Weighted Anderson clusters for the spin-½ Heisenberg period-three chain

Each cell n ∈ ℤ has spins aₙ, bₙ and cₙ of length ½ (ħ = 1), and

H = Σₙ [aₙ·bₙ + 0.75 bₙ·cₙ + 2 cₙ·aₙ₊₁].

Bound the ground-state energy per cell, e, by sharing each coupling among its copies in a finite cluster, equally and then optimally.

Gaps and percentage ranges come from the printed, rounded bounds, and the ranges are rounded outwards (lower ends down, upper ends up).

If the translates of K add up to H, then e is at least K's lowest level. All bounds are verified and rounded outwards. On the consecutive sites b₁, c₁, a₂, b₂ (written b₁…b₂), equal shares give

K = a₂·b₂ + (3/4) b₁·c₁ + 2 c₁·a₂.

For total spin 0, with b₁ + c₁ of length 0 or 1, the matrix is [[−21/16, √3/2], [√3/2, −9/16]]. The sectors of K begin at −(15 + 2√57)/16 ≈ −1.8812 for total spin 0 (2 multiplets), −1.598 for 1 (3) and 0.9375 for 2 (1). So e ≥ −1.882.

On a₁…b₂, equal shares give

K = (1/2) (a₁·b₁ + a₂·b₂) + (3/4) b₁·c₁ + 2 c₁·a₂.

The sectors of K begin at −(11 + 2√103)/16 ≈ −1.9561 for total spin ½ (5 multiplets), −1.435 for 3/2 (4) and 0.9375 for 5/2 (1). So e ≥ −1.957.

The lowest multiplet has ⟨a₁·b₁⟩ = −0.71 and ⟨a₂·b₂⟩ = −0.14. To first order, moving part of a positive coupling to a copy with a higher mean raises the level. Optimizing and rounding gives

K = 0.2 a₁·b₁ + 0.8 a₂·b₂ + 0.75 b₁·c₁ + 2 c₁·a₂.

The sectors of K begin at −1.837 for total spin ½, −1.524 for 3/2 and 0.9375 for 5/2. So e ≥ −1.837.

Matrix-product states of bond dimension χ give e ≤ −1.737 (χ = 2), −1.771 (χ = 4), −1.7755 (χ = 8), −1.7763 (χ = 16), −1.77639 (χ = 32) and −1.7764 (χ = 48). For 13 of the 31 clusters tried, picked by their results, the table has the lower bound with equal shares, that level's total spin, and the bound with optimized shares. A gap is the distance to −1.7764 as a fraction of |e| ≈ 1.7764.

cluster | spins | states | equal shares | total spin | gap | optimized | gap | time
b₁…b₂ | 4 | 16 | −1.882 | 0 | 5.9% | −1.882 | 5.9% | 0.01 s
c₁…a₃ | 5 | 32 | −1.846 | ½ | 3.9% | −1.836 | 3.4% | 0.01 s
c₁…b₃ | 6 | 64 | −1.923 | 0 | 8.3% | −1.836 | 3.4% | 0.02 s
b₁…b₃ | 7 | 128 | −1.801 | ½ | 1.4% | −1.798 | 1.2% | 0.03 s
b₁…c₃ | 8 | 256 | −1.885 | 0 | 6.1% | −1.798 | 1.2% | 0.07 s
c₁…b₄ | 9 | 512 | −1.823 | ½ | 2.6% | −1.793 | 0.93% | 0.07 s
a₁…a₄ | 10 | 1024 | −1.941 | 0 | 9.3% | −1.794 | 0.99% | 0.2 s
b₁…b₄ | 10 | 1024 | −1.809 | 0 | 1.8% | −1.793 | 0.93% | 0.2 s
c₁…c₄ | 10 | 1024 | −1.893 | 0 | 6.6% | −1.793 | 0.93% | 0.1 s
b₁…c₄ | 11 | 2048 | −1.845 | ½ | 3.9% | −1.790 | 0.77% | 0.2 s
c₁…b₅ | 12 | 4096 | −1.823 | 0 | 2.6% | −1.790 | 0.77% | 0.5 s
b₁…b₅ | 13 | 8192 | −1.792 | ½ | 0.88% | −1.7842 | 0.44% | 0.6 s
b₁…c₅ | 14 | 16384 | −1.840 | 0 | 3.6% | −1.7842 | 0.44% | 2 s

So −1.7842 ≤ e ≤ −1.7764. The lower bound comes from the row b₁…b₅, by a separate certificate that is not printed. Optimized, b₁…c₄ already beats the −1.792 of 13 spins with equal shares. On b₁…c₄ optimizing gains 0.055. With the rest kept equal, reweighting aₙ·bₙ alone recovers 11% of the unrounded gain; bₙ·cₙ alone, 92%; cₙ·aₙ₊₁ alone, 8% (separate gains need not add up).

On b₁…b₅, the rounded shares below, listed from left to right, prove e ≥ −1.7844. This cluster's −1.7842 in the table above uses the shares before rounding. At the optimum, some state of the lowest level gives all copies of a term one mean. The means are uncertified.

term | copies' means at equal shares | new shares | common mean at the optimum | trial state
aₙ·bₙ | −0.38, −0.30, −0.30, −0.39 | 0.19, 0.37, 0.33, 0.11 | −0.331 | −0.323
bₙ·cₙ | −0.39, −0.25, −0.27, −0.35 | 0.08, 0.24, 0.29, 0.14 | −0.300 | −0.289
cₙ·aₙ₊₁ | −0.58, −0.63, −0.63, −0.58 | 0.3, 0.71, 0.71, 0.28 | −0.614 | −0.618

The classical energy is −0.9375, so fluctuations deepen it by 89.4 to 90.4%. Linear spin-wave theory gives −1.6861, above [−1.7842, −1.7764].

With coupling J on cₙ·aₙ₊₁, the cluster a₁…b₂ has these rounded best shares. The upper bounds use χ ≤ 16.

J | equal-share bound | shares of aₙ·bₙ | e ≥ | e ≤
0.5 | −1.082 | 0.6, 0.4 | −1.068 | −1.021
1 | −1.300 | 0.4, 0.6 | −1.289 | −1.224
3 | −2.678 | 0, 1 | −2.493 | −2.432
4 | −3.415 | 0, 1 | −3.175 | −3.133